5 + 7 unequal charges on the sphere S³ with the long-range repulsion −r

12 classical particles lie on the unit sphere in ℝ⁴: 5 of kind A with charge q = 1 and 7 of kind B with charge q = 2. A pair at chord distance r has the energy qq′ times −r. Enclose the lowest total energy E₀.

Bounds are rounded outwards (lower ones down, upper ones up). Unless stated otherwise, gaps come from the printed bounds.

With t = x·y = 1 − r²/2, two unit charges have f(t) = −(2 − 2t)^(1/2). The zonal polynomials of S³ are P₁ = t, P₂ = (4t² − 1)/3, P₃ = 2t³ − t, P₄ = (16t⁴ − 12t² + 1)/5, … By the addition theorem, Σ_ij z_i z_j P_k(t_ij) ≥ 0 for any weights z.

First take z = q. Then any h = Σ c_k P_k ≤ f with c₁, c₂, … ≥ 0 gives E₀ ≥ [361c₀ − 33h(1)]/2, as Σq = 19 and Σq² = 33. That is the Delsarte–Yudin problem for M = 361/33 ≈ 10.939 equal particles. If their low multipoles vanished, a particle's partners would have Σ t^j = M⟨t^j⟩ − 1, with the uniform average ⟨t^j⟩, that is −1, 1.7348, −1, 0.3674, … The best h of degree m touches f at the nodes t of their Gauss or Radau rule, with weights w, and proves 16.5 Σ w f. The table uses the unrounded t and w.
m | t (w) | f(t) | lower bound
1 | −0.101 (9.94) | −1.484 | −243.32
2 | −1 (1.68), 0.082 (8.26) | −2.000, −1.355 | −240.068
3 | −0.686 (3.23), 0.180 (6.71) | −1.836, −1.280 | −239.547

A single h touches f at the same t for all pairs, whatever their charges. Instead give pairs of the kinds a and b their own h_ab = c_ab + Σ G_k[a, b] P_k ≤ f. If the matrices G_k are positive semidefinite, each multipole term T_k = ½ Σ_ij q_i q_j G_k[a_i, a_j] P_k(t_ij) is nonnegative, and E is a constant plus Σ_pairs qq′(f − h_ab) + Σ T_k. A certificate of degree 3, checked in interval arithmetic, is
h_AA = −1.36617 + 0.7571 P₁ + 0.1565 P₂ + 0.0502 P₃
h_AB = −1.36857 + 0.7439 P₁ + 0.1398 P₂ + 0.033 P₃
h_BB = −1.37268 + 0.731 P₁ + 0.1249 P₂ + 0.0217 P₃
The G_k pass an exact positivity test, with determinants 5.3×10⁻⁵, 2.8×10⁻⁶, 3.4×10⁻⁷. The constant is qq′c_ab for each pair, less ½q² Σ_k G_k[a, a] for each particle:
E₀ ≥ 10 × (−1.36617) + 70 × (−1.36857) + 84 × (−1.37268) − 2.5 × 0.9638 − 14 × 0.8776 = −239.46262.

Semidefinite programs give the best certificates. The middle columns are the dual optimum's nearest shell with at least 0.05 partners, as t (partners), and are uncertified.
degree | A around A | A around B | B around B | lower bound | seconds
1 | −0.009 (4) | −0.071 (5) | −0.136 (6) | −243.28 | 0.08
2 | 0.234 (3.97) | 0.13 (3.81) | 0.019 (5.25) | −240.019 | 0.1
3 | 0.462 (2.65) | 0.25 (2.92) | 0.071 (4.73) | −239.4602 | 0.1
4 | 0.462 (2.66) | 0.25 (2.92) | 0.071 (4.73) | −239.4602 | 0.2
7 | 0.462 (2.65) | 0.25 (2.92) | 0.071 (4.73) | −239.4602 | 0.2
14 | 0.462 (2.66) | 0.25 (2.92) | 0.071 (4.73) | −239.4602 | 0.4

The best of 800 numerical descents has its nearest pairs in these ranges (up to four in a row).
pairs | t (partners) | energy of all such pairs
A around A | 0.5 (1.2), 0.41 (1.2), 0.35 (1.2), −0.4 (0.4) | −11.35772
A around B | 0.39 (0.43), 0.31 to 0.26 (1.71), −0.16 (0.14), −0.36 (0.43) | −105.22377
B around B | 0.16 to 0.06 (4.29), −0.2 (0.86), −0.95 (0.86) | −122.82829
So −239.4602 ≤ E₀ ≤ −239.4097. Relative to the correlation energy (the 16.68 saved over random positions), the gap is 0.82% with a single h of degree 3, and with matrices 23% at degree 1, 3.7% at 2, 0.30% at 3, 0.30% at 4, 0.30% at 7 and 0.30% at 14.

From unrounded values, the last gap comes from f − h on AB pairs (53%), f − h on BB pairs (27%), f − h on AA pairs (9%), T₃ (9%) and other terms, each no larger (2% in all). In the degree-14 certificate, the top eigenvectors of G₁, G₂, …, times the charges, weight a B 1.97, 1.79, 1.32 times as much as an A, against the charge ratio 2.